Bose–Hubbard model on the triangular tube at filling 2/3

Each site of the infinite triangular tube (three legs, joined by a triangle of rungs at every step) holds any number of bosons, n = b†b. A site has 2 leg bonds and 2 rung bonds.
H = −Σ_leg K_ij − Σ_rung K_ij + Σ u_i, with K_ij = b_i†b_j + h.c. and u = 10n(n − 1).
Bound e, the lowest energy per site at mean density ⟨n⟩ = 2/3.

Bounds and percentage ranges are rounded outwards (lower ends down, upper ends up). Gaps and other percentages come from the printed numbers.

Anderson's bound writes H as a sum of overlapping cluster Hamiltonians h, each at least its lowest level. A chemical potential handles the density: replacing u by v = u − 1.2n shifts e by −0.8. Each h conserves N = Σ n, so small N can be diagonalized (levels at or near the minimum are rounded down, to certified floors). For the tail of large N, h is bounded by a sum of one-site floors, since ±K_ij ≤ n_i + n_j.
A leg bond has h = −K₁₂ + ¼(v₁ + v₂). On |1, 1⟩, |2, 0⟩ (symmetrized) it is [−0.6, −2; −2, 4.4]. For N = 0…2 the lowest levels are 0, −1.3, −1.3016. For whole n the floor is 2.5n² − 3.8n ≥ 3n − 4.3 on each end, so h ≥ 3N − 8.6, which is at least 0.4 from N = 3 on.
A rung bond has the same h as a leg bond.
So e ≥ 0.8 − 1.3016 − 1.3016 ≥ −1.804.

For the star of bonds around a site, let h be 0.52u − 0.34n at the centre, plus the mean of 0.24u − 0.16n − K over its 2 leg neighbours, plus the mean of 0.24u − 0.16n − K over its 2 rung neighbours. For N = 0…6 the lowest levels are 0, −1.218, −1.698, −1.9309, −1.931, −1.555, 0.147. For whole n the floor is 5.2n² − 7.54n ≥ 2n − 4.34 on the centre, 1.2n² − 1.78n ≥ 2n − 2.76 on each of 2 tips and 1.2n² − 1.78n ≥ 2n − 2.76 on each of 2 tips, so h ≥ 2N − 15.38, which is at least −1.38 from N = 7 on. The stars add up to H with u replaced by u − 0.66n, so e ≥ 0.44 − 1.931 ≥ −1.491.

Trial states bound e from above. The best Gutzwiller product of one-site states that was found has probabilities P(0), P(1), … ≈ 0.351, 0.632, 0.017, <0.001, … with |⟨b⟩| = 0.62. From its unrounded amplitudes, on-site energy 0.351 and hopping −1.541 give e ≤ −1.190. Products of clusters of 2 sites, holding 1/2 of the leg bonds, give −1.215. Matrix-product states of bond dimension 2, 4, 8 and 12 give −1.293, −1.319, −1.337 and −1.338.

In the table, a cluster's bonds first have equal weights within a class, each with its share of its ends. Then each u, n and bond gets its own weight. The chemical potential is optimized for every entry. Sectors up to the listed N (lower for a row's smaller clusters) are certified one by one, on symmetric states, which hold the lowest level by Perron–Frobenius. A double star is a bond and every bond that touches it. A star's rim is the bonds among its tips. 'With all neighbours' adds every adjacent site, and all bonds among them. Gaps from the reweighted bounds to −1.338 are relative to T = 1.68, the size of the hopping energy in the matrix-product state.
clusters | sites | N ≤ | states in the largest sector | e ≥ (equal) | e ≥ (reweighted) | gap | seconds
bonds | 2, 2 | 24 | 13 | −1.802 | −1.802 | 28% | 0.2
triangles + leg bonds | 3, 2 | 5 | 5 | −1.779 | −1.778 | 26% | 0.06
4-rings | 4 | 7 | 30 | −1.560 | −1.560 | 13% | 0.03
stars | 5 | 8 | 175 | −1.492 | −1.491 | 9.1% | 0.2
stars with their rims | 5 | 8 | 175 | −1.505 | −1.489 | 9.0% | 0.3
sections 2 sites long | 6 | 9 | 185 | −1.501 | −1.501 | 9.7% | 0.08
double stars | 8, 7 | 12 | 9358 | −1.458 | −1.428 | 5.4% | 2
bonds with all neighbours | 8, 7 | 12 | 13164 | −1.443 | −1.417 | 4.7% | 4
triangles with all neighbours | 9 | 13 | 17556 | −1.422 | −1.409 | 4.2% | 3

Once averaged over the lattice's symmetries, a state has the same ⟨n⟩, ⟨u⟩ and ⟨K⟩ throughout each class, and reweighting exploits that. The optimum of the equally weighted triangles with all neighbours has these uncertified averages:
part | averages | its best share of the class's u or K
α: 3 sites of degree 4 | ⟨n⟩ = 0.67, ⟨u⟩ = 0.346 | 0.63
β: 6 sites of degree 3 | ⟨n⟩ = 0.67, ⟨u⟩ = 0.343 | 0.37
3 rung bonds α–α | ⟨K⟩ = 0.84 | 0.74
6 leg bonds α–β | ⟨K⟩ = 0.89 | 1.00
6 rung bonds β–β | ⟨K⟩ = 0.90 | 0.26
After reweighting, ⟨u⟩ = 0.342 on sites, ⟨K⟩ = 0.87 on rung bonds and ⟨K⟩ = 0.88 on leg bonds. Leaving the weights of n, of u or of the bonds unoptimized gives −1.411, −1.419 or −1.422. With all weights free, also making equivalent sites agree on every P(n) up to n = 4 adds nothing visible. At the reweighted optimum (−1.409) the 9-site cluster has N = 6, and P(n) ≈ 0.350, 0.633, 0.017, <0.001, … on a site of degree 4, against 0.350, 0.633, 0.017, <0.001, … in the matrix-product state. Thus −1.409 ≤ e ≤ −1.338, and the Gutzwiller bound is too high by 8.8% to 14% of T.

With the hopping scaled by s, using reweighted double stars:
s | e ≥ | Gutzwiller e ≤ | its largest |⟨b⟩|
1/4 | −0.288 | −0.238 | 0.50
1/2 | −0.625 | −0.512 | 0.54
3/4 | −1.007 | −0.828 | 0.58
5/4 | −1.886 | −1.597 | 0.66
3/2 | −2.375 | −2.046 | 0.68
2 | −3.429 | −3.041 | 0.72
As e is concave in s, the true hopping energy at s = 1 is at least (−2.375 + 1.338)/0.5 = −2.074 and at most (−1.338 + 0.625)/0.5 = −1.426.